Lower bounds from smaller clusters, for charges (−2, −3, +1, +4) of masses (10, 10, 1.5, 1)

Four point charges move in continuous three-dimensional space, with H = Σ pᵢ²/2mᵢ + Σᵢ<ⱼ qᵢqⱼ/rᵢⱼ and ħ = 1. Particles 1 to 4 have charges −2, −3, +1, +4 and masses 10, 10, 1.5, 1. E is the bottom of the spectrum, at zero total momentum. Labels such as 13 name groups of particles. Bound E by splitting H.

Bounds are rounded outwards (lower ones down, upper ones up). Gaps, and percentages of them, come from the printed numbers.

If H is split into pieces, E is at least the sum of their ground energies. An attraction −g/r with kinetic energy νk²/2, where the momentum k is conjugate to the separation, has the ground energy −g²/(2ν). An isolated pair has ν = 1/mᵢ + 1/mⱼ:
attracting pairs | g | ν | energy alone
13 | 2 | 23/30 | −60/23
14 | 8 | 1.1 | −29.09
23 | 3 | 23/30 | −5.870
24 | 12 | 1.1 | −65.45

Drop the repulsions (12, 34) and divide each particle's kinetic energy equally among its attractions. Rounded down, the pairs get ν₁₃ = ν₂₃ = 0.3833; ν₁₄ = ν₂₄ = 0.55, so E ≥ −½[4/0.3833 + 64/0.55 + 9/0.3833 + 144/0.55] ≥ −206.05. Better, particle 1 gives all to 14; 2 gives all to 24; 3 gives 0.4 to 13 and 0.6 to 23; 4 gives 0.38 to 14 and 0.62 to 24. Then ν₁₃ = 4/15; ν₁₄ = 0.48; ν₂₃ = 0.4; ν₂₄ = 0.72, and E ≥ −½[4/(4/15) + 64/0.48 + 9/0.4 + 144/0.72] ≥ −185.42.

At zero total momentum p₁ can be eliminated, and any combination Σcₙpₙ with cⱼ − cᵢ = 1 (and c₁ = 0) is conjugate to the separation of i and j. A semidefinite program picks
k₁₃ = 0.098p₂ + p₃ + 0.071p₄, ν₁₃ = 0.314
k₁₄ = 0.426p₂ + 0.264p₃ + p₄, ν₁₄ = 0.653
k₂₃ = −0.083p₂ + 0.917p₃ − 0.045p₄, ν₂₃ = 0.467
k₂₄ = −0.292p₂ − 0.121p₃ + 0.708p₄, ν₂₄ = 0.882
To three decimals, Σνk² is 0.2p₂² + 0.765p₃² + 1.098p₄² + 0.2p₂·p₃ + 0.2p₂·p₄ + 0.2p₃·p₄, and twice the kinetic energy is 0.2p₂² + 0.767p₃² + 1.1p₄² + 0.2p₂·p₃ + 0.2p₂·p₄ + 0.2p₃·p₄. Unrounded, the latter minus the former is positive semidefinite. So E ≥ −½[4/0.314 + 64/0.653 + 9/0.467 + 144/0.882] ≥ −146.65.

A triple can also keep part of a repulsion. Each takes a positive part of the kinetic form, which fixes its three ν (rounded here, with their shares of the isolated values; the rest of each is spent in triples that lack that pair). Its energy is at least inf (hφ)/φ for its Hamiltonian h and any φ > 0 (Barta). Here log φ is a polynomial of 255 terms in compactified distances, and Bernstein expansions verify the infimum. With optimized shares:
134: potential −2/r₁₃ − 0.8/r₁₄ + 1.28/r₃₄, with ν₁₃ = 0.48994 (64%), ν₁₄ = 0.09907 (9.0%), ν₃₄ = 0.30867 (19%). Its pair 13 alone would have −4.082, and the triple is above −4.106.
234: potential −3/r₂₃ − 1.92/r₂₄ + 2.72/r₃₄, with ν₂₃ = 0.3996 (52%), ν₂₄ = 0.1681 (15%), ν₃₄ = 0.2986 (18%). Its pair 23 alone would have −11.26, and the triple is above −11.364.
124: potential −7.2/r₁₄ − 10.08/r₂₄ + 6/r₁₂, with ν₁₄ = 0.9465 (86%), ν₂₄ = 0.9271 (84%), ν₁₂ = 0.1028 (51%). Its pair 24 alone would have −54.80, and the triple is above −60.442.
No attraction goes to 123. So E ≥ −4.106 − 11.364 − 60.442 ≥ −75.92.

From above, 200 correlated Gaussians give E ≤ −74.18, in ball arithmetic. Relative to that energy:
pieces | E ≥ | gap | seconds
pairs, equal shares | −206.05 | 178% | –
pairs, tuned shares | −185.42 | 150% | –
pairs, mixed momenta | −146.65 | 98% | 0.04
triples | −75.92 | 2.3% | 75
Thus −75.92 ≤ E ≤ −74.18, from the row for triples. Triples close 98% of the gap that pairs leave.

The rest is uncertified. The triples' own trial energies add up to −75.63, so up to about 17% of their gap comes from bounding them, and the rest from the splitting. With the repulsions dropped, the best triples would give about −141. In the Gaussian state the repulsion is 30.2 (12) and 6.36 (34), or 50% of the pairs' gap of 72.47. Each triple's mean in that state exceeds its bound. The last column is the loss, relative to |E|, of the best splitting without that triple and its copies.
triple | mean | excess, over all copies | loss without it
134 | −3.486 | 0.620 | 2.8%
234 | −10.615 | 0.749 | 8.2%
124 | −60.085 | 0.357 | 73%

The relaxations' optimal ⟨1/r⟩, beside the Gaussian state's:
pairs | coupling | pairs' optimum | triples' optimum | Gaussians
12 | +6 | dropped | 4.9 | 5.03
13 | −2 | 6.37 | 2.7 | 1.73
14 | −8 | 12.3 | 6.1 | 6.03
23 | −3 | 6.42 | 2.2 | 1.65
24 | −12 | 13.6 | 11 | 10.7
34 | +4 | dropped | 1.6 | 1.59